Stark shift of furan-2-carbaldehyde at 40 kV/cm

Treat furan-2-carbaldehyde (SMILES O=Cc1ccco1), with the dihedral O–C–C–O near 180°, as a rigid rotor with principal axes a, b and c, ignoring nuclear spin and any torsion or inversion (whose tunnelling can average away a component of a real dipole). Its calculated dipole (B3LYP/def2-SVPD) is 3.76 D along the a axis and 0.4 D along the b axis. With no angular momentum about the field, a state is a function of the field's direction n = (x, y, z) in the frame (a, b, c). In GHz, with its rounded rotational constants, a coupling of 0.5034 per D·kV/cm and L = −i n×∇ on the unit sphere,

H = 8.19 L_x² + 2.04 L_y² + 1.63 L_z² − 75.7x − 8.1y.

Bound its lowest eigenvalue E, and how well 40 kV/cm orients the dipole. All claims are about this model, not about experiment.

Bounds, including derived ones and any figure marked "at least", are rounded outwards (lower ones down, upper ones up), and the field term's minimum is rounded down. Gaps and percentages come from the printed bounds.

The field term alone gives E ≥ −76.1322. To use the kinetic energy, take Barta's bound E ≥ min Hψ/ψ with ψ = exp(k·n). The linear part of this local energy is (3.67k_x − 75.7)x + (9.82k_y − 8.1)y, when k_z = 0, and the rest is −8.19(n×k)_x² − 2.04(n×k)_y² − 1.63(n×k)_z². Cancelling the linear part, with k ≈ (20.6, 0.825, 0), proves E ≥ −874, worse than before. The better choice k = (4, 0.3, 0) has

Hψ/ψ ≈ −61.02x − 5.154y − 0.147x² + 3.912xy − 26.08y² − 33.377z².

Add 33.38(x² + y² + z² − 1), which is zero, and complete the squares:

33.23(x + 0.05886y − 0.9181)² + 7.185(y − 0.1087)² + 0.0029z² − 61.475.

Done in exact fractions, this gives E ≥ −61.48.

From above, k = (4.5, 0.35, 0) has |⟨n⟩| = coth 2|k| − 1/(2|k|) = 0.8892235, with |k| = 4.513591, and energy (0.8892235/4.513591)(1.835·4.5² + 4.91·0.35² − 75.7·4.5 − 8.1·0.35). Hence E ≤ −60.230.

For a convergent ladder, keep the spherical harmonics up to J, and within the rest replace the field term by its minimum, about −76.1322. That lowers H and leaves only shell J + 1 coupled; higher shells lie above 1.63(J + 2)(J + 3) − 76.1322. At J = 0 the coupled levels solve E = −75.7²/[3(−72.46 − E)] − 8.1²/[3(−66.31 − E)], the rest of shell 1 lies at −65.90, and the bound is the least of all these.

J | lower | Ritz (upper) | gap/|E| | time
0 | −94 | 0 | 156% | 5 ms
1 | −88 | −42 | 76% | 6 ms
2 | −79 | −54 | 41% | 6 ms
3 | −67.1 | −58.9 | 14% | 6 ms
4 | −60.95 | −60.02 | 1.5% | 7 ms
5 | −60.297 | −60.229 | 0.11% | 8 ms
6 | −60.2586 | −60.2545 | 0.0068% | 10 ms
7 | −60.25669 | −60.25650 | 0.00032% | 10 ms
8 | −60.256613 | −60.256606 | 1.2×10⁻⁵% | 20 ms
9 | −60.256611 | −60.256610 | 1.7×10⁻⁶% | 20 ms

So the exponentials miss E by 2.0% from below and 0.044% from above, and the ladder passes them at J = 4 and J = 6. Second-order perturbation theory, −(75.7²/3.67 + 8.1²/9.82)/3 = −523, is too low by at least 460. Harmonic libration about the field, with quanta 15.75 and 17.92, gives half their sum less 76.1322, or −59.3, too high by at least 0.95. Taken alone, the dipole along a gives [−59.974, −59.973] and the dipole along b gives [−1.9745, −1.9744]; their sum is too low by at least 1.6.

E is concave in the field, and its slope against the relative field is −√(75.7² + 8.1²)⟨cos⟩, for the angle between dipole and field. At 39.6 and 40.4 kV/cm it is at least −59.57976 and −60.93389, against at most −60.25661 midway. So (−59.57976 + 60.25661)/0.01 ≤ √(75.7² + 8.1²)⟨cos⟩ ≤ (−60.25661 + 60.93389)/0.01, and for furan-2-carbaldehyde ⟨cos⟩ lies in [0.88904, 0.88962]. The last Ritz state has ⟨n⟩ = (0.887, 0.07, 0), uncertified, for a dipole along (0.994, 0.106, 0). The next eigenvalue of this H, 3.67 above E without a field, lies in [−38.31560, −38.31559] by the last row's matrices, which is 21.9410 to 21.9411 above it.

Gaps and ratios use the printed bounds unless stated. Intermediate decimals and uncertified values are each rounded from full precision. The comparisons with E use the table's best bounds, which are tighter than the worked exponentials'.